Two coupled potential curves

(a) A particle on the line with two internal states has H = −d²/dx² + [[V₁, C], [C, V₂]] (ħ²/2m = 1), with V₁ = x² + x, V₂ = x² − 4x + 4 and C = 1. Enclose its lowest energy E₀.
(b) As in (a), with C = 2.
(c) As in (a), with C = 3.

Bounds are rounded outwards (lower ones down, upper ones up). Gaps and percentages come from the rounded numbers as printed.

(a) Each channel obeys −d²/dx² ≥ W′ − W² with a W of its own. So with Uᵢ = Vᵢ + Wᵢ′ − Wᵢ², H ≥ E if U₁ > E and (U₁ − E)(U₂ − E) ≥ C² everywhere.

The uncoupled oscillators' W₁ = x + 1/2 and W₂ = x − 2 give the constants 3/4 and 1, so E₀ ≥ 7/8 − √((1/8)² + 1) = 7/8 − √65/8 > −0.133.

Take W₁ = 7x/8 + 1/4 and W₂ = 3x/4 − 5/4, and E = 1/4. Then
  U₁ − E = 15x²/64 + 9x/16 + 9/16 = (9/64)(x + 2)² + 3x²/32
  U₂ − E = 7x²/16 − 17x/8 + 47/16
  (U₁ − E)(U₂ − E) − C² = 105x⁴/1024 − 129x³/512 − 267x²/1024 + 117x/256 + 167/256 = (x + 1)²[(105/1024)(x − 78/35)² + 921/82880] + (9/296)(x − 25/12)²
so E₀ ≥ 1/4 = 0.25.

Upper bound. Put exp(−a(x − bᵢ)²/2) in channel i, with overlap exp(−a(b₁ − b₂)²/4). For a = 2/3, b₁ = −1/3 and b₂ = 4/3, the channels' energies are 1/3 + 3/4 − 2/9 = 31/36 and 1/3 + 3/4 + 4/9 = 55/36, and their coupling is e^(−25/54). So E₀ ≤ 43/36 − √((1/3)² + e^(−25/27)) < 0.483.

So 0.250 ≤ E₀ ≤ 0.483, a gap of 27% of the height above the lower adiabatic curve's minimum (0.853). Numerically (uncertified) E₀ ≈ 0.4490. On the same scale the lower bounds −0.133 and 0.250 miss it by 68% and 23%, and the upper by 4.0%.

(b) The uncoupled oscillators' W₁ = x + 1/2 and W₂ = x − 2 give the constants 3/4 and 1, so E₀ ≥ 7/8 − √((1/8)² + 4) = 7/8 − √257/8 > −1.129.

Take W₁ = W₂ = x/3 − 1/6, and E = −2/3. Then
  U₁ − E = 8x²/9 + 10x/9 + 35/36 = (8/9)(x + 5/8)² + 5/8
  U₂ − E = 8x²/9 − 35x/9 + 179/36
  (U₁ − E)(U₂ − E) − C² = 64x⁴/81 − 200x³/81 + 26x²/27 + 565x/324 + 1081/1296 = (x − 2)²[(64/81)(x + 7/16)² + 5/102] + (25/68)(x − 3/10)²
so E₀ ≥ −2/3 > −0.667.

Take W₁ = 3x/4 + 1/8 and W₂ = 3x/4 − 9/8, and E = −3/8. Then
  U₁ − E = 7x²/16 + 13x/16 + 71/64 = (7/16)(x + 13/14)² + 41/56
  U₂ − E = 7x²/16 − 37x/16 + 247/64
  (U₁ − E)(U₂ − E) − C² = 49x⁴/256 − 21x³/32 + 151x²/512 + 73x/128 + 1153/4096 = (49/256)(x² − 12x/7 − 3/4)² + (5/256)(x + 2)² + 49/512
so E₀ ≥ −3/8 = −0.375.

For a = 2/3, b₁ = 0 and b₂ = 4/3, the channels' energies are 1/3 + 3/4 = 13/12 and 1/3 + 3/4 + 4/9 = 55/36, and their coupling is 2e^(−8/27). So E₀ ≤ 47/36 − √((2/9)² + 4e^(−16/27)) < −0.198.

So −0.375 ≤ E₀ ≤ −0.198, a gap of 27% of the height above the lower adiabatic curve's minimum (0.650). Numerically (uncertified) E₀ ≈ −0.2123. On the same scale the lower bounds −1.129, −0.667 and −0.375 miss it by 141%, 70% and 25%, and the upper by 2.2%.

(c) The uncoupled oscillators' W₁ = x + 1/2 and W₂ = x − 2 give the constants 3/4 and 1, so E₀ ≥ 7/8 − √((1/8)² + 9) = 7/8 − √577/8 > −2.128.

Take W₁ = W₂ = x/2 − 1/4, and E = −4/3. Then
  U₁ − E = 3x²/4 + 5x/4 + 85/48 = (3/4)(x + 5/6)² + 5/4
  U₂ − E = 3x²/4 − 15x/4 + 277/48
  (U₁ − E)(U₂ − E) − C² = 9x⁴/16 − 15x³/8 + 31x²/32 + 55x/96 + 2809/2304 = (9/16)(x² − 5x/3 − 3/4)² + (1/4)(x − 5/3)² + 5/24
so E₀ ≥ −4/3 > −1.334.

Take W₁ = 2x/3 and W₂ = 2x/3 − 5/6, and E = −9/8. Then
  U₁ − E = 5x²/9 + x + 43/24 = (5/9)(x + 9/10)² + 161/120
  U₂ − E = 5x²/9 − 26x/9 + 367/72
  (U₁ − E)(U₂ − E) − C² = 25x⁴/81 − 85x³/81 + 76x²/81 − 17x/216 + 229/1728 = (25/81)(x² − 17x/10 + 3/40)² + 113/864
so E₀ ≥ −9/8 = −1.125.

For a = 2/3, b₁ = 1/4 and b₂ = 7/6, the channels' energies are 1/3 + 3/4 + 5/16 = 67/48 and 1/3 + 3/4 + 25/36 = 16/9, and their coupling is 3e^(−121/864). So E₀ ≤ 457/288 − √((55/288)² + 9e^(−121/432)) < −1.028.

So −1.125 ≤ E₀ ≤ −1.028, a gap of 17% of the height above the lower adiabatic curve's minimum (0.581). Numerically (uncertified) E₀ ≈ −1.0334. On the same scale the lower bounds −2.128, −1.334 and −1.125 miss it by 188%, 52% and 16%, and the upper by 0.93%.